Bazley's projection for a perturbed oscillator in two dimensions

(a) A particle in two dimensions has H = −∇² + V with V = V₀ + P, V₀ = 4r² and P = 1/(2(r² + 1)²) (ħ²/2m = 1). E₀ is its lowest energy. Bound E₀ from below using only matrix elements of 1/P.
(b) As in (a), with P = 1/(2(r² + 4)²).

Bounds are rounded outwards (lower ones down, upper ones up). Gaps and percentages come from the rounded numbers as printed.

(a) The ground state has no node, so work among radial states. Here ∇²ψ = ψ″ + ψ′/r, with weight r.

With V₀ alone the levels are eₙ = 2(4n + 2), so E₀ ≥ 4. As P > 0, Cauchy–Schwarz gives P ≥ Σ|φᵢ⟩(M⁻¹)ᵢⱼ⟨φⱼ| over the first few eigenfunctions, with Mᵢⱼ = (φᵢ, φⱼ/P). This leaves all other levels unmoved. Here 1/P = 2r⁴ + 4r² + 2. In units of ‖φ₀‖², integrals are averages over e^(−2r²), with ⟨rⁿ⁺²⟩/⟨rⁿ⟩ = (n + 2)/4.

Start with φ₀ = e^(−r²):
  M₀₀ = ⟨2 + 4r² + 2r⁴⟩ = 2 + 2 + 1 = 5
The lowest level moves to 4 + 1/5 = 21/5, which is under e₁ = 12 and so bounds E₀.

Add φ₁ = (1 − 2r²)e^(−r²), of energy 12 and squared norm 1:
  M₀₁ = ⟨2 − 6r⁴ − 4r⁶⟩ = 2 − 3 − 3 = −4
  M₁₁ = ⟨2 − 4r² − 6r⁴ + 8r⁶ + 8r⁸⟩ = 2 − 2 − 3 + 6 + 12 = 15
On this span the operator is diag(e) + M⁻¹diag(‖φ‖²) = [[251/59, 4/59], [4/59, 713/59]]. Its characteristic equation 59E² − 964E + 3033 = 0 has no root below 4.253, which is under e₂ = 20 and so bounds E₀.

Add φ₂ = (1 − 4r² + 2r⁴)e^(−r²), of energy 20 and squared norm 1:
  M₀₂ = ⟨2 − 4r² − 10r⁴ + 4r⁸⟩ = 2 − 2 − 5 + 6 = 1
  M₁₂ = ⟨2 − 8r² − 2r⁴ + 20r⁶ + 4r⁸ − 8r¹⁰⟩ = 2 − 4 − 1 + 15 + 6 − 30 = −12
  M₂₂ = ⟨2 − 12r² + 10r⁴ + 32r⁶ − 16r⁸ − 16r¹⁰ + 8r¹²⟩ = 2 − 6 + 5 + 24 − 24 − 60 + 90 = 31
On this span the operator is diag(e) + M⁻¹diag(‖φ‖²) = [[5081/1190, 8/85, 33/1190], [8/85, 1031/85, 4/85], [33/1190, 4/85, 23859/1190]]. Its characteristic equation 1190E³ − 43374E² + 452883E − 1235413 = 0 has no root below 4.2685, which is under e₃ = 28 and so bounds E₀.

Upper bound. Take ψ = (1 + r²)φ with φ = e^(−3r²/2), where the prefactor cancels the denominator of P. Averaging over the normalized φ², ⟨rⁿ⁺²⟩/⟨rⁿ⟩ = (n + 2)/6, so ⟨r²⟩ = 1/3, ⟨r⁴⟩ = 2/9 and ⟨r⁶⟩ = 2/9. Then
  norm = ⟨r⁴ + 2r² + 1⟩ = 2/9 + 2/3 + 1 = 17/9
  kinetic = ⟨9r⁶ + 6r⁴ + r²⟩ = 2 + 4/3 + 1/3 = 11/3
  potential = ⟨4r⁶ + 8r⁴ + 4r² + 1/2⟩ = 8/9 + 16/9 + 4/3 + 1/2 = 9/2
and E₀ ≤ (11/3 + 9/2)/(17/9) = 147/34 < 4.3236.

So 4.2685 ≤ E₀ ≤ 4.3236, a gap of 20% of the shift that P causes (0.276). Numerically (uncertified) E₀ ≈ 4.27564. On the same scale the lower bounds 4.0000, 4.2000, 4.2530 and 4.2685 miss it by 100%, 27%, 8.2% and 2.6%, and the upper by 17%.

(b) With V₀ alone the levels are eₙ = 2(4n + 2), so E₀ ≥ 4. Here 1/P = 2r⁴ + 16r² + 32.

Start with φ₀ = e^(−r²):
  M₀₀ = ⟨32 + 16r² + 2r⁴⟩ = 32 + 8 + 1 = 41
The lowest level moves to 4 + 1/41 = 165/41, which is under e₁ = 12 and so bounds E₀.

Add φ₁ = (1 − 2r²)e^(−r²), of energy 12 and squared norm 1:
  M₀₁ = ⟨32 − 48r² − 30r⁴ − 4r⁶⟩ = 32 − 24 − 15 − 3 = −10
  M₁₁ = ⟨32 − 112r² + 66r⁴ + 56r⁶ + 8r⁸⟩ = 32 − 56 + 33 + 42 + 12 = 63
On this span the operator is diag(e) + M⁻¹diag(‖φ‖²) = [[9995/2483, 10/2483], [10/2483, 29837/2483]]. Its characteristic equation 2483E² − 39832E + 120105 = 0 has no root below 4.02537, which is under e₂ = 20 and so bounds E₀.

Upper bound. Take ψ = (4 + r²)φ with φ = e^(−6r²/5), where the prefactor cancels the denominator of P. Averaging over the normalized φ², ⟨rⁿ⁺²⟩/⟨rⁿ⟩ = 5(n + 2)/24, so ⟨r²⟩ = 5/12, ⟨r⁴⟩ = 25/72 and ⟨r⁶⟩ = 125/288. Then
  norm = ⟨r⁴ + 8r² + 16⟩ = 25/72 + 10/3 + 16 = 1417/72
  kinetic = ⟨144r⁶/25 + 912r⁴/25 + 1444r²/25⟩ = 5/2 + 38/3 + 361/15 = 1177/30
  potential = ⟨4r⁶ + 32r⁴ + 64r² + 1/2⟩ = 125/72 + 100/9 + 80/3 + 1/2 = 2881/72
and E₀ ≤ (1177/30 + 2881/72)/(1417/72) = 28529/7085 < 4.02668.

So 4.02537 ≤ E₀ ≤ 4.02668, a gap of 5.2% of the shift that P causes (0.0254). Numerically (uncertified) E₀ ≈ 4.025438. On the same scale the lower bounds 4.00000, 4.02439 and 4.02537 miss it by 100%, 4.1% and 0.27%, and the upper by 4.9%.